Bounds on the lowest ²Σu⁺, ⁴Πg and ²Σg⁺ levels of Li₂³⁺ at R = 0.3 bohr

Three electrons move in the continuum around fixed nuclei: Li(1) and Li(2) are a distance R apart, where R = 0.3. In atomic units Ĥ = h₁ + h₂ + h₃ + 1/r₁₂ + 1/r₁₃ + 1/r₂₃, with h = −∇²/2 − 3/r_Li(1) − 3/r_Li(2). Energies omit the nuclear repulsion, 9/0.3 = 30. The point group is D∞h, of whose rotations about the z axis only multiples of 45° are used to sort the states. In each of the sectors ²Σu⁺ (transforming like z), ⁴Πg (transforming like xz) and ²Σg⁺ (totally symmetric), the levels are E₀ ≤ E₁ ≤ …, with each multiplet counted once. Enclose E₀.

Bounds are rounded outwards (lower ones and ρ down, upper ones up). Percentage gaps come from the printed numbers.

The simplest bound unites the centres. With the hydrogen-like g_A = −∇²/2 − 6/r_A, h = (1/2)g_Li(1) + (1/2)g_Li(2), so dropping the repulsion and filling each g's shells gives at least −40.5 for doublets (1s² 2s) and −27 for quartets (1s 2s 2p). The states of h below −0.94 are counted by the eigenvalues above 1 of its Birman–Schwinger kernel. Expanding that in 1300 Sturmians, with a bound on the rest, shows that eigenvalue number 31 is at most 0.896, so there are only 30: 6×σg + 4×σu + 4×πu + 2×πg + 2×δg + δu + φu. Gaussian orbitals |i⟩ approximate those, and 2×σu + 2×πu + 3×σg + δg + πg more allow for correlation. Bounds on their residuals prove h ≥ Σ eᵢ|i⟩⟨i| − 0.94(1 − P), where P projects on all 43. These are the main ones used below, with their radius about the centre of charge and their e:

orbital | √⟨r²⟩ | e
1σg | 0.377 | −13.513
1σu | 0.820 | −4.981
1πu | 0.958 | −4.305
2σg | 1.25 | −3.877
2σu | 2.1 | −2.130
3σg | 1.8 | −2.022
1πg | 1.9 | −2.010
1δg | 1.9 | −1.981
2πu | 2.3 | −1.943
4σg | 2.6 | −1.809
3σu | 3.9 | −1.178
5σg | 3.7 | −1.135
3πu | 3.2 | −1.128
4σu | 3.2 | −1.128

Without repulsion a configuration has its bare energy, the sum of its e. Bazley's projection restores part of the repulsion: by Cauchy–Schwarz, 1/r₁₂ is at least the operator that is (Q r₁₂ Q)⁻¹ on a set Q of orbital pairs and 0 elsewhere. One use of it is to split Ĥ into pairs, as half the sum of hᵢ + hⱼ + 2/rᵢⱼ. Each term is then above −16.027 (³Σu⁺) as a triplet and −22.164 (¹Σg⁺) as a singlet. That gives (3/4)(−16.027 − 22.164) ≥ −28.644 for doublets, which have on average 3/2 pairs of each kind, and (3/2)(−16.027) ≥ −24.041 for quartets, whose three pairs are all triplets. With the three projected repulsions kept together, a state with an electron outside P is only known to lie above the other two electrons' bound plus that electron's −0.94. That is a ceiling on the bounds, at −24.518 − 0.94 = −25.458 for doublets and −17.204 − 0.94 = −18.144 for quartets. With all pairs in Q, the sectors with the lowest bounds are:

sector | lowest configuration | bare | configurations | E₀ ≥
²Σu⁺ | (1σg)² 1σu | −13.513 − 13.513 − 4.981 = −32.007 | 1454 | −26.929
²Σg⁺ | (1σg)² 2σg | −13.513 − 13.513 − 3.877 = −30.903 | 1536 | −26.604
²Πu | (1σg)² 1πu | −13.513 − 13.513 − 4.305 = −31.331 | 2267 | −26.597
²Πg | (1σg)² 1πg | −13.513 − 13.513 − 2.010 = −29.036 | 2115 | ceiling
²Δg | (1σg)² 1δg | −13.513 − 13.513 − 1.981 = −29.007 | 1712 | ceiling
⁴Πg | 1σg 1σu 1πu | −13.513 − 4.981 − 4.305 = −22.799 | 1020 | −19.514
⁴Σu⁺ | 1σg 1σu 2σg | −13.513 − 4.981 − 3.877 = −22.371 | 638 | −19.490
⁴Σg⁻ | 1σg (1πu)² | −13.513 − 4.305 − 4.305 = −22.123 | 534 | −19.045
⁴Πu | 1σg 1πu 2σg | −13.513 − 4.305 − 3.877 = −21.695 | 1050 | −19.017
⁴Σg⁺ | 1σg 1σu 2σu | −13.513 − 4.981 − 2.130 = −20.624 | 627 | −18.292

The next bare energies in ²Σu⁺ are (1σg)² 2σu at −29.156, (1σg)² 3σu at −28.204 and (1σg)² 4σu at −28.154. The next bare energies in ⁴Πg are 1σg 1σu 2πu at −20.437, 1σg 1πu 2σu at −19.948 and 1σg 1σu 3πu at −19.622. The next bare energies in ²Σg⁺ are (1σg)² 3σg at −29.048, (1σg)² 4σg at −28.835 and (1σg)² 5σg at −28.161. With Q limited to pairs of the lowest orbitals (45 s in all), the ceiling and the first two levels' bounds are:

orbitals | ²Σu⁺ ceiling | E₀ ≥ | E₁ ≥ | ⁴Πg ceiling | E₀ ≥ | E₁ ≥ | ²Σg⁺ ceiling | E₀ ≥ | E₁ ≥
2 | −25.875 | −27.555 | −27.066 | −18.759 | −21.666 | −19.950 | −25.875 | −28.813 | −26.958
4 | −25.864 | −27.544 | −27.055 | −18.331 | −19.797 | −19.402 | −25.864 | −28.802 | −26.947
5 | −25.810 | −27.474 | −27.001 | −18.284 | −19.773 | −19.288 | −25.810 | −27.083 | −26.893
7 | −25.805 | −27.434 | −26.044 | −18.254 | −19.746 | −19.258 | −25.805 | −27.074 | −26.675
13 | −25.801 | −27.425 | −26.040 | −18.252 | −19.713 | −18.441 | −25.801 | −27.066 | −26.671
18 | −25.785 | −27.395 | −25.974 | −18.240 | −19.698 | −18.429 | −25.785 | −27.028 | −25.889
30 | −25.778 | −27.387 | −25.882 | −18.239 | −19.689 | −18.295 | −25.778 | −27.013 | −25.785
36 | −25.709 | −27.272 | −25.795 | −18.200 | −19.621 | −18.240 | −25.709 | −26.904 | ceiling
43 | −25.458 | −26.929 | −25.518 | −18.144 | −19.514 | −18.169 | −25.458 | −26.604 | ceiling

For a normalized ψ of K symmetrized correlated Gaussians, λ = ⟨Ĥ⟩ is an upper bound and r = (Ĥ − λ)ψ is the residual. If λ < ρ ≤ E₁, then (Ĥ − E₀)(Ĥ − ρ) ≥ 0, which gives Temple's E₀ ≥ λ − ‖r‖²/(ρ − λ). Even with half its kinetic energy, h is certified to stay above −22. So with T the electrons' kinetic energy and any s > 0, Ĥ + c ≥ (T + s)/2 for c = 66 + s/2. Dividing the product by Ĥ + c discounts the residual's short wavelengths, and gives the weighted bound E₀ ≥ λ − μ(ρ + c)/(ρ − λ) for a certified μ ≥ 2⟨r|(T + s)⁻¹|r⟩. Both norms are rounded up far enough to cover the rounding of λ.

²Σu⁺ has ρ = −25.518, s = 20 and c = 76:

K | λ | ‖r‖² | μ | Temple's bound | weighted bound | seconds
4 | −26.417 | 108 | 0.586 | −146.6 | −59.323 | 0.3
8 | −26.630 | 71.7 | 0.215 | −91.2 | −36.391 | 0.9
16 | −26.707 | 48.1 | 0.0788 | −67.2 | −30.053 | 2.3
32 | −26.739 | 25.2 | 0.0204 | −47.4 | −27.583 | 5.4
64 | −26.746 | 13.1 | 0.00449 | −37.5 | −26.931 | 17
128 | −26.7483 | 5.14 | 0.000947 | −30.93 | −26.7872 | 67
256 | −26.74869 | 2.66 | 0.000185 | −28.92 | −26.75628 | 280

In the last row ρ − λ = 1.23069, so the weighted bound subtracts 0.000185·50.482/1.23069 ≤ 0.00759.

⁴Πg has ρ = −18.169, s = 20 and c = 76 (its Gaussians also reach ⁴Φg, which Bazley's bound puts above −18.144):

K | λ | ‖r‖² | μ | Temple's bound | weighted bound | seconds
2 | −18.628 | 77.3 | 0.978 | −187.1 | −141.850 | 0.3
4 | −19.151 | 64.8 | 0.432 | −85.2 | −44.592 | 0.8
8 | −19.361 | 42.7 | 0.179 | −55.2 | −28.046 | 2.1
16 | −19.447 | 29.5 | 0.0585 | −42.6 | −22.095 | 5.1
32 | −19.472 | 17.3 | 0.0160 | −32.8 | −20.183 | 14
64 | −19.478 | 8.13 | 0.00330 | −25.69 | −19.624 | 44
128 | −19.4801 | 3.91 | 0.000919 | −22.47 | −19.5207 | 130

In the last row ρ − λ = 1.3111, so the weighted bound subtracts 0.000919·57.831/1.3111 ≤ 0.0406.

²Σg⁺ has ρ = −25.458, s = 20 and c = 76:

K | λ | ‖r‖² | μ | Temple's bound | weighted bound | seconds
4 | −26.370 | 58.9 | 0.131 | −91.0 | −33.630 | 0.5
8 | −26.421 | 33.0 | 0.0409 | −60.7 | −28.568 | 1
16 | −26.439 | 27.4 | 0.0142 | −54.4 | −27.171 | 2.4
32 | −26.445 | 13.1 | 0.00319 | −39.8 | −26.609 | 7.5
64 | −26.4463 | 5.35 | 0.000552 | −31.86 | −26.4746 | 24
128 | −26.44660 | 3.19 | 9.43×10⁻⁵ | −29.68 | −26.45143 | 75
256 | −26.446634 | 1.92 | 1.66×10⁻⁵ | −28.39 | −26.447483 | 310

In the last row ρ − λ = 0.988634, so the weighted bound subtracts 1.66×10⁻⁵·50.542/0.988634 ≤ 0.000849.

Here are the lower bounds together. In brackets is each one's gap to the best upper bound, relative to the ionization energy (the ion's ground energy, from a separate trial function, less this level's upper bound: −24.376 + 26.748 = 2.372 for ²Σu⁺, −24.376 + 26.446 = 2.070 for ²Σg⁺) and the mean electron repulsion (3.034 for ⁴Πg).

method | ²Σu⁺ | ⁴Πg | ²Σg⁺
united centres | −40.5 (580%) | −27 (248%) | −40.5 (679%)
bare | −32.007 (222%) | −22.799 (109%) | −30.903 (215%)
pairs | −28.644 (80%) | −24.041 (150%) | −28.644 (106%)
Bazley, 43 orbitals | −26.929 (7.6%) | −19.514 (1.1%) | −26.604 (7.6%)
Temple | −28.92 (92%) | −22.47 (99%) | −28.39 (94%)
weighted | −26.75628 (0.32%) | −19.5207 (1.3%) | −26.447483 (0.041%)
E₀ ∈ | [−26.75628, −26.74869] | [−19.514, −19.4801] | [−26.447483, −26.446634]

⁴Πg − ²Σu⁺ is in [7.23469, 7.27618], and the first row whose bound on ⁴Πg proves that order is "bare". ²Σg⁺ − ²Σu⁺ is in [0.301207, 0.309646], and the first row whose bound on ²Σg⁺ proves that order is "Bazley, 43 orbitals". Adding 30 for the centres puts ²Σu⁺ above 3.243, at least 14.965 above separated ground-state Li⁺ + Li²⁺ (at most −(3 − 5/16)² − 9/2 ≤ −11.722, by a screened 1s² trial function). The lowest doublet is ²Σu⁺, as the same methods give ²Πu ≥ −26.597, ²Σg⁺ ≥ −26.447483 and at least −25.458 in every other sector. With only ⁴Σu⁺ ≥ −19.490 from Bazley's projection, this does not prove ⁴Πg to be the lowest quartet. The last trial functions have these means, which are not bounds (Σ runs over the electrons or their pairs, and equivalent centres are averaged):

state | kinetic energy | r₁₂ | Σ1/rᵢⱼ | Σ1/r_Li(1)
²Σu⁺ | 19.919 | 0.921 | 4.772 | 8.573
⁴Πg | 15.981 | 1.22 | 3.034 | 6.416
²Σg⁺ | 18.694 | 1.19 | 4.127 | 8.211